How low can the energy of TlF go?

90 nonrelativistic electrons move in the continuum among 2 fixed point nuclei: one of charge 81 and one of charge 9. All Coulomb terms are included. E is the infimum of the ground-state energy, in hartrees, over all positions of the nuclei at which balls around them don't overlap, of radius 1.4 bohr for Tl and 1 bohr for F. Bound it by hand.

Final and intermediate bounds are rounded outwards (lower ones down, upper ones up) unless marked ≈, with the constant K rounded down. Gaps come from the printed bounds.

1. The united atom. Drop every repulsion, and give a nucleus of charge Z the share Z/90 of the kinetic energy. The Hamiltonian becomes an average of bare atoms of charge 90, whose shells fill as 2, 8, 18, 32, 30:
E ≥ −4050·(2 + 8/4 + 18/9 + 32/16 + 30/25) = −37260.

2. The nearest nucleus. The potential is linear in each nuclear charge, so at worst each is 0 or 81. By Baxter's inequality the whole potential energy is at least −Σ 163/dᵢ, where dᵢ is electron i's distance from the nearest nucleus. The kinetic energy at density ρ is at least K∫ρ^(5/3) (Lieb–Thirring), with K = 2.23 (Frank, Hundertmark, Jex and Nam), and Kρ^(5/3) − Wρ ≥ −cW₊^(5/2) with c = 0.4(0.6/K)^(3/2). Here c ≤ 0.0559. For W = 163/d − 163/0.16, ∫W₊^(5/2) ≤ 2·(5π²/4)·163^(5/2)·√0.16 ≤ 3348000, so
E ≥ −0.0559·3348000 − 90·163/0.16 ≥ −278850.

3. Neutral balls. By Lieb and Oxford, Σ 1/rᵢⱼ averages at least the Hartree energy D less 1.68∫ρ^(4/3). Since 1.68ρ^(4/3) ≤ 0.07ρ^(5/3) + 0.84²ρ/0.07, that costs 0.84²·90/0.07 = 907.2 and leaves K = 2.16, with c ≤ 0.0586. Replace D by its tangent at a set of spherical clouds, each of which screens one nucleus to W = Z(1 − r/R)²/r within a radius R that fits in its ball. By Newton's theorem the clouds' mutual energy cancels the nuclear repulsion. Each cloud's own energy is 2Z²/(3R), and ∫W^(5/2) = (2048π/693)Z^(5/2)√R.
Tl, with R = 0.42: 2·81²/(3·0.42) + 0.0586·(2048π/693)·81^(5/2)·√0.42 ≤ 31240
F, with R = 0.87: 2·9²/(3·0.87) + 0.0586·(2048π/693)·9^(5/2)·√0.87 ≤ 185.4
So E ≥ −31240 − 185.4 − 907.2 ≥ −32340.

4. Separate atoms as the trial state. For this bound, take the fillings 1s² 2p⁶ 2s² 3d¹⁰ 3s² 3p⁶ 4f¹⁴ 4s² 4p⁶ 4d¹⁰ 5g¹⁸ 5s² 5p¹ and 1s² 2p⁶ 2s¹, which needn't be the atom's own. Average over determinants and drop exchange. By Newton's theorem each pair repels by at most ⟨1/r⟩ of its later member, so each subshell sees a point charge Z* and can be hydrogenic. Within a nodeless one there is a further factor 1 − C(4n, 2n)/16ⁿ, at most 5/8 for 1s, 0.73 for 2p, 0.78 for 3d, 0.81 for 4f and 0.83 for 5g. Some combination of hydrogenic 2p, 3p, 4p and 5p is orthogonal to the 2p, 3p and 4p already chosen, and serves as 5p with energy at most −Z*²/50; likewise for 2s, 3s, 3p, 4s, 4p, 4d and 5s.
Tl 1s²: Z* = 81 − 5/16 = 80.6875, energy −2·80.6875²/2 ≤ −6510
Tl 2p⁶: Z* = 81 − 2 − 2.5·0.73 = 77.175, energy −6·77.175²/8 ≤ −4466
Tl 2s²: Z* = 81 − 8 − 0.5 = 72.5, energy −2·72.5²/8 ≤ −1314
Tl 3d¹⁰: Z* = 81 − 10 − 4.5·0.78 = 67.49, energy −10·67.49²/18 ≤ −2530
Tl 3s²: Z* = 81 − 20 − 0.5 = 60.5, energy −2·60.5²/18 ≤ −406
Tl 3p⁶: Z* = 81 − 22 − 2.5 = 56.5, energy −6·56.5²/18 ≤ −1064
Tl 4f¹⁴: Z* = 81 − 28 − 6.5·0.81 = 47.735, energy −14·47.735²/32 ≤ −996
Tl 4s²: Z* = 81 − 42 − 0.5 = 38.5, energy −2·38.5²/32 ≤ −92
Tl 4p⁶: Z* = 81 − 44 − 2.5 = 34.5, energy −6·34.5²/32 ≤ −223
Tl 4d¹⁰: Z* = 81 − 50 − 4.5 = 26.5, energy −10·26.5²/32 ≤ −219
Tl 5g¹⁸: Z* = 81 − 60 − 8.5·0.83 = 13.945, energy −18·13.945²/50 ≤ −70
Tl 5s²: Z* = 81 − 78 − 0.5 = 2.5, energy −2·2.5²/50 = −0.25
Tl 5p¹: Z* = 81 − 80 = 1, energy −1²/50 = −0.02
F 1s²: Z* = 9 − 5/16 = 8.6875, energy −2·8.6875²/2 ≤ −75.47
F 2p⁶: Z* = 9 − 2 − 2.5·0.73 = 5.175, energy −6·5.175²/8 ≤ −20.08
F 2s¹: Z* = 9 − 8 = 1, energy −1²/8 ≤ −0.12
Adding the atoms, E ≤ −17890.27 − 95.67 ≤ −17980.

Result: −32340 ≤ E ≤ −17980. Relative to the trial state's total binding, 17980, the gaps are 107% (united atom), 1451% (Baxter and Lieb–Thirring) and 79.9% (neutral balls). Step 1 isn't extensive: for 5 copies of TlF the united atom gives −101250·(2 + 8/4 + 18/9 + 32/16 + 50/25 + 72/36 + 98/49 + 128/64 + 42/81) ≈ −1672000, below step 2's −1394250.